A renormalized lower bound for a spin-½ chain with XX and Z terms

Each site n ∈ ℤ has a spin ½, with Pauli matrices Xₙ, Yₙ, Zₙ, and

H = Σₙ [−XₙXₙ₊₁ + 1.5 Zₙ].

Bound the ground-state energy per site, e, by consistent marginals that a matrix-product tensor compresses.

Bounds are rounded outwards (lower ones down, upper ones up). Gaps come from the printed numbers.

Take the matrix-product state with A(↑) = [[0, 2], [2, 0]] and A(↓) = [[5, 0], [0, 2]]. On the entries 11, 12, 22 of a symmetric M, its transfer map M → ΣAMAᵀ is [[25, 0, 4], [0, 14, 0], [4, 0, 4]], with leading eigenvalue (29 + √505)/2 ≈ 25.74. Contracting with the fixed point [[0.845, 0], [0, 0.155]] (shown rounded) on both sides gives ⟨XₙXₙ₊₁⟩ = 0.33665 and ⟨Zₙ⟩ = −0.88934, so e ≤ −1.6706. Bond dimension χ = 16 gives e ≤ −1.671926. The best product state found has −1.562500, which puts the correlation energy at about 0.109426. Gaps to −1.671926, in brackets below, are fractions of that.

Minimizing the energy over density matrices of a window whose left and right marginals agree gives e ≥ −1.803 on 2 sites (120%), −1.716 on 3 (40%), −1.691 on 4 (17%), −1.6804 on 5 (7.7%), −1.6762 on 6 (3.9%), −1.6742 on 7 (2.1%) and −1.6732 on 8 (1.2%), the last in 19 s.

Beyond six sites, keep only ω = (1⊗W⊗1)ρ(1⊗W⊗1)ᵀ, of side 4χ², where W sends the inner spins to the product of their matrices: ↑↑ → [[4, 0], [0, 4]], ↑↓ → [[0, 4], [10, 0]], ↓↑ → [[0, 10], [4, 0]], ↓↓ → [[25, 0], [0, 4]], and so on. If R and L multiply in one more spin's matrix on the right and on the left, the next length's ω′ ⪰ 0 has tr_right ω′ = (1⊗R)ω(1⊗R)ᵀ and tr_left ω′ = (L⊗1)ω(L⊗1)ᵀ. The state is also averaged over the rotation by π about z, which the six-site ρ must respect. The true state meets all these conditions whatever the tensor, so each entry below is a lower bound on e. A column ends when it stalls, closes the gap or grows costly.

sites | side of ρ | the tensor above | a χ = 3 tensor with energy −1.671909 | a χ = 4 tensor with energy −1.671925
8 | 256 | −1.6732 (1.2%), 0.2 s | −1.6732 (1.2%), 0.5 s | −1.6732 (1.2%), 2 s
12 | 4096 | −1.67210 (0.16%), 0.3 s | −1.67206 (0.12%), 2 s | −1.67206 (0.12%), 11 s
16 | 65536 | −1.672013 (0.080%), 0.4 s | −1.671943 (0.016%), 3 s | −1.671943 (0.016%), 19 s
24 | 2²⁴ | −1.672006 (0.073%), 0.8 s | −1.671929 (0.0027%), 4 s | −1.671927 (0.00091%), 47 s
32 | 2³² | −1.672006 (0.073%), 1 s | −1.671928 (0.0018%), 7 s | not run

Compression leaves a gap of 0.000001 at best in this table, 1274 times smaller than the 0.001274 of eight full sites. A random χ = 2 tensor gives −1.67218 (0.23%) on 12 sites. Altogether −1.671927 ≤ e ≤ −1.671926. The lower bound comes from the table's entry for 24 sites and χ = 4, and the upper from the state with χ = 16, by separate certificates that are not printed.

uncertified mean | optimum on 24 sites, χ = 4 | a trial state of large χ
XₙXₙ₊₁ | 0.3559 | 0.3559
Zₙ | −0.8773 | −0.8773